Bazley's bounds for two electrons on a sphere, with truncated Coulomb repulsion

Two electrons on the surface of a sphere in ℝ³ have H = −½(∇₁² + ∇₂²) + V, with V = 8/(1 + r) along the chord r, for unit radius. E is the lowest level of symmetry ¹P°, whose states are functions of r times z₁ + z₂.

Bounds are rounded outwards (lower ones down, upper ones up). Gaps come from the printed numbers.

Write the state as f(r) times the free state with orbital momenta 0 and 1. On f, H = 1 + K + V, and means ⟨…⟩ have the weight r(4 − r²) on [0, 2]. Here Krᵏ = ¼k(k + 4) rᵏ − k² rᵏ⁻², so Kr² = −4 + 3r² and Kr⁴ = −16r² + 8r⁴. ⟨Krᵏ⟩ = 0 and ⟨r⟩ = 16/15 give ⟨r²⟩ = 4/3, ⟨r³⟩ = 64/35, ⟨r⁴⟩ = 8/3, ⟨r⁵⟩ = 256/63, ⟨r⁶⟩ = 32/5, ⟨r⁷⟩ = 1024/99, ⟨r⁸⟩ = 256/15 and ⟨r⁹⟩ = 4096/143.

K has eigenfunctions f₀ = 1, f₁ = 1 − (3/4)r² and f₂ = 1 − 2r² + (5/8)r⁴, at 0, 3 and 8, and ⟨f₁²⟩ = ⟨1 − (3/2)r² + (9/16)r⁴⟩ = 1 − 2 + 3/2 = 1/2 and ⟨f₂²⟩ = ⟨1 − 4r² + (21/4)r⁴ − (5/2)r⁶ + (25/64)r⁸⟩ = 1 − 16/3 + 14 − 16 + 20/3 = 1/3. If P projects on the first n, Schwarz's inequality gives Bazley's V ≥ P(PV⁻¹P)⁻¹P. K plus this smaller operator is an n × n matrix with all other levels untouched, so its levels are lower bounds. V⁻¹ = (1 + r)/8 needs
⟨f₀|1 + r|f₀⟩ = ⟨1 + r⟩ = 1 + 16/15 = 31/15
⟨f₀|1 + r|f₁⟩ = ⟨1 + r − (3/4)r² − (3/4)r³⟩ = 1 + 16/15 − 1 − 48/35 = −32/105
⟨f₁|1 + r|f₁⟩ = ⟨1 + r − (3/2)r² − (3/2)r³ + (9/16)r⁴ + (9/16)r⁵⟩ = 233/210
⟨f₀|1 + r|f₂⟩ = ⟨1 + r − 2r² − 2r³ + (5/8)r⁴ + (5/8)r⁵⟩ = −16/315
⟨f₁|1 + r|f₂⟩ = ⟨1 + r − (11/4)r² − (11/4)r³ + (17/8)r⁴ + (17/8)r⁵ − (15/32)r⁶ − (15/32)r⁷⟩ = −608/3465
⟨f₂|1 + r|f₂⟩ = ⟨1 + r − 4r² − 4r³ + (21/4)r⁴ + (21/4)r⁵ − (5/2)r⁶ − (5/2)r⁷ + (25/64)r⁸ + (25/64)r⁹⟩ = 33751/45045.
Normalized, V⁻¹ ≈ [[0.2583, −0.05387, −0.01100], [−0.05387, 0.2774, −0.05373], [−0.01100, −0.05373, 0.2810]], which is inverted before rounding.
n = 1 gives the level 8/(31/15) ≈ 3.871, but f₁ stays at 3, so only E − 1 ≥ 3.
For n = 2, inverting and adding K gives [[4.0344, 0.7836], [0.7836, 6.7573]], with lowest eigenvalue 5.39585 − √(1.36145² + 0.7836²) ≈ 3.825 < 8, so E − 1 ≥ 3.824.
For n = 3, inverting and adding K gives [[4.062, 0.851, 0.322], [0.851, 6.922, 0.783], [0.322, 0.783, 11.721]], with lowest eigenvalue 3.827 < 15, so E − 1 ≥ 3.826.

Rayleigh–Ritz in the same functions gives upper bounds. Here are the bounds on E − 1, with gaps relative to V's shift of this level, about 3.83.
n | lower | upper | gap
1 | 3.000 | 4.075 | 28%
2 | 3.8249 | 3.8309 | 0.16%
4 | 3.8274 | 3.8286 | 0.031%
8 | 3.82822 | 3.82835 | 0.0034%
16 | 3.8283259 | 3.8283348 | 0.00023%
32 | 3.82833404 | 3.82833464 | 1.6×10⁻⁵%
Inner projections and Rayleigh–Ritz on 8 powers of r, odd ones included (40 ms), give 3.828334598 ≤ E − 1 ≤ 3.828334633. Altogether 4.828334598 ≤ E ≤ 4.828334633.